Torsional levels of 1,2-dibromo-1,1-difluoroethane

Let φ be the Br–C–C–Br dihedral angle of 1,2-dibromo-1,1-difluoroethane (SMILES FC(F)(Br)CBr). In cm⁻¹, on 2π-periodic functions,

H = −(d/dφ)F(d/dφ) + V, F = 0.397 + 0.053 cos φ + 0.117 cos 2φ + 0.034 cos 3φ + 0.02 cos 4φ,
V = 1203 + 246 cos φ + 44 cos 2φ + 1005 cos 3φ − 9 cos 4φ − 13 cos 5φ.

V was fitted to MP2/def2-TZVP energies along a relaxed scan (rms error 10 cm⁻¹), and F to the inverse reduced moment of inertia; the rounded numbers define H. Let E₀ < E₁ < … be the levels whose states are even in φ. Bound the ground level E₀ and the spacings above it, and find what they prove about the shape of 1,2-dibromo-1,1-difluoroethane. All claims are about this model, not about experiment.

Bounds, including derived ones, the tabulated min U and any figure marked "at least", are rounded outwards (lower ones down, upper ones up). Percentages come from the printed numbers.

Between 0° and 180°, V peaks at 0° (2476.0) and 119° (2075.4). The well at 62° has V = 289.221 and V″ = 9128.11, so its harmonic quantum is √(2·0.314170·9128.11) = 75.733 and its harmonic ground level 327.088. The well at 180° has V = 0.000 and V″ = 8934.00, so its harmonic quantum is √(2·0.447000·8934.00) = 89.370 and its harmonic ground level 44.685.

For any S(φ), Barta's inequality with exp S gives E₀ ≥ min U, where U = V − (FS′)′ − FS′². A cosine series S makes U a polynomial in cos φ, whose minimum is checked by Sturm's theorem.

S = −33 cos φ gives U ≈ 1018.7 + 229.7 cos φ + 201.3 cos 2φ + 996.1 cos 3φ + 9.7 cos 4φ − 5.4 cos 5φ + 5.4 cos 6φ, with the minima 19.0 at 63° and 14.8 at 180°.

S = −50.6 cos φ + 12.08 cos 2φ gives a U with the minima 44.756 at 68° and 44.159 at 176°.

S = −35.391879 cos φ + 26.9404 cos 2φ + 4.8968 cos 3φ gives a U with the minima 44.29310 at 47°, 44.29336 at 133° and 44.28808 at 176°.

cosines in S | best min U found | distance to the upper bound 44.291386, relative to the zero-point energy 44.3 | time
1 | 14.7 | 67% | 80 ms
2 | 44.15 | 0.32% | 100 ms
3 | 44.2880 | 0.0076% | 200 ms
4 | 44.291367 | 4.3×10⁻⁵% | 300 ms

Excited levels need another argument. Keep cos mφ for m ≤ M. Within the omitted waves H ≥ 0.294m², and only the first 5 of them couple back, so a finite matrix bounds every level from below. That floor passes E₂ only from m ≈ √(327.1/0.294) = 33.4. The upper ends are Ritz values, and the results after this table use M = 60.

M | E₀ | E₂ | time
12 | [−219, 68] | [−115, 483] | 10 ms
24 | [−78, 45] | [24, 328] | 20 ms
36 | [44.2896, 44.2917] | [207, 328] | 40 ms
48 | [44.291385, 44.291386] | [327.129478, 327.129492] | 50 ms
60 | [44.291385, 44.291386] | [327.129489, 327.129490] | 70 ms

In this table Barta's bound with 4 cosines is passed at M = 48. The lowest harmonic level, 44.685, is too high by at least 0.39.

With E₁ in [219.5521, 219.5522], the spacing E₁ − E₀ is 175.26 to 175.27. The same truncation works in the other sector, where the bounds are subtracted before rounding. Among sin mφ, the lowest level is 88.215 to 88.216 above E₀. E₀ is about 2031.1 below the lowest peak, at 119°.

Which levels belong to the well at 62°? A Ritz vector's residual, over the certified distance to the neighbouring levels, bounds the error in any probability (Davis–Kahan), here by 7×10⁻⁶. The weights from 0° to 119°, with its symmetric images, are:

level | energy | weight
E₀ | [44.291385, 44.291386] | ≤ 0.001
E₁ | [219.5521, 219.5522] | ≤ 0.001
E₂ | [327.129489, 327.129490] | ≥ 0.999

So E₂ is the first of these levels to lie mostly in that range, and it is below the well's rim, 2075.4. That conformer of 1,2-dibromo-1,1-difluoroethane is 282.83 to 282.84 cm⁻¹ above the ground level. Against the well at 180°, the minima alone would say 289.22, and the harmonic levels 282.40.

Gaps and ratios use the printed bounds unless stated. Intermediate decimals and uncertified values are each rounded from full precision.